Bazley's bounds for two anyons with statistics parameter 1/4 in a trap, with van der Waals repulsion

Two anyons in a plane gain the phase exp(iπα), α = 1/4, on exchange, and their wavefunction vanishes at contact. They have H = ½(p₁² + p₂² + r₁² + r₂²) + V in oscillator units, with V = 300/r⁶ at distance r. E is the second level with relative angular momentum −2 + α and an unexcited centre of mass.

Bounds are rounded outwards (lower ones down, upper ones up). Gaps come from the printed numbers.

Write the state as f(r) times the free r^(7/4) exp(−r²/4). On f, H = 15/4 + K + V, and means ⟨…⟩ have the weight r^(9/2) exp(−r²/2). Here Krᵏ = k rᵏ − k(k + 7/2) rᵏ⁻², so Kr² = −11 + 2r². ⟨Krᵏ⟩ = 0 gives ⟨r²⟩ = 11/2, ⟨r⁴⟩ = 165/4, ⟨r⁶⟩ = 3135/8, ⟨r⁸⟩ = 72105/16 and ⟨r¹⁰⟩ = 1946835/32.

K has eigenfunctions f₀ = 1 and f₁ = 1 − (2/11)r², at 0 and 2, and ⟨f₁²⟩ = ⟨1 − (4/11)r² + (4/121)r⁴⟩ = 1 − 2 + 15/11 = 4/11. If P projects on the first n, Schwarz's inequality gives Bazley's V ≥ P(PV⁻¹P)⁻¹P. K plus this smaller operator is an n × n matrix with all other levels untouched, so its levels are lower bounds. V⁻¹ = r⁶/300 needs
⟨f₀|r⁶|f₀⟩ = ⟨r⁶⟩ = 3135/8
⟨f₀|r⁶|f₁⟩ = ⟨r⁶ − (2/11)r⁸⟩ = 3135/8 − 6555/8 = −855/2
⟨f₁|r⁶|f₁⟩ = ⟨r⁶ − (4/11)r⁸ + (4/121)r¹⁰⟩ = 3135/8 − 6555/4 + 176985/88 = 16815/22.
Normalized, V⁻¹ ≈ [[1.306, −2.363], [−2.363, 7.006]], which is inverted before rounding.
For n = 2, inverting and adding K gives [[1.9638, 0.6624], [0.6624, 2.3661]], with second eigenvalue 2.16495 + √(0.20115² + 0.6624²) ≈ 2.857 < 4, so E − 15/4 ≥ 2.857.

Against the weight's r^(9/2), ⟨r⁻⁶⟩ diverges, so first-order theory gives no upper bound. Here are the bounds on E − 15/4, with gaps relative to V's shift of this level, about 2.01.
n | lower | below the final upper bound
2 | 2.857 | 57%
3 | 3.848 | 7.9%
4 | 3.848 | 7.9%
8 | 3.968 | 1.9%
16 | 4.0037 | 0.10%
32 | 4.005748 | 0.0023%
Inner projections and Rayleigh–Ritz on 24 powers of r, odd ones included and the trial ones starting at r (0.22 s), give 4.0057885 ≤ E − 15/4 ≤ 4.0057942. Altogether 7.7557885 ≤ E ≤ 7.7557942.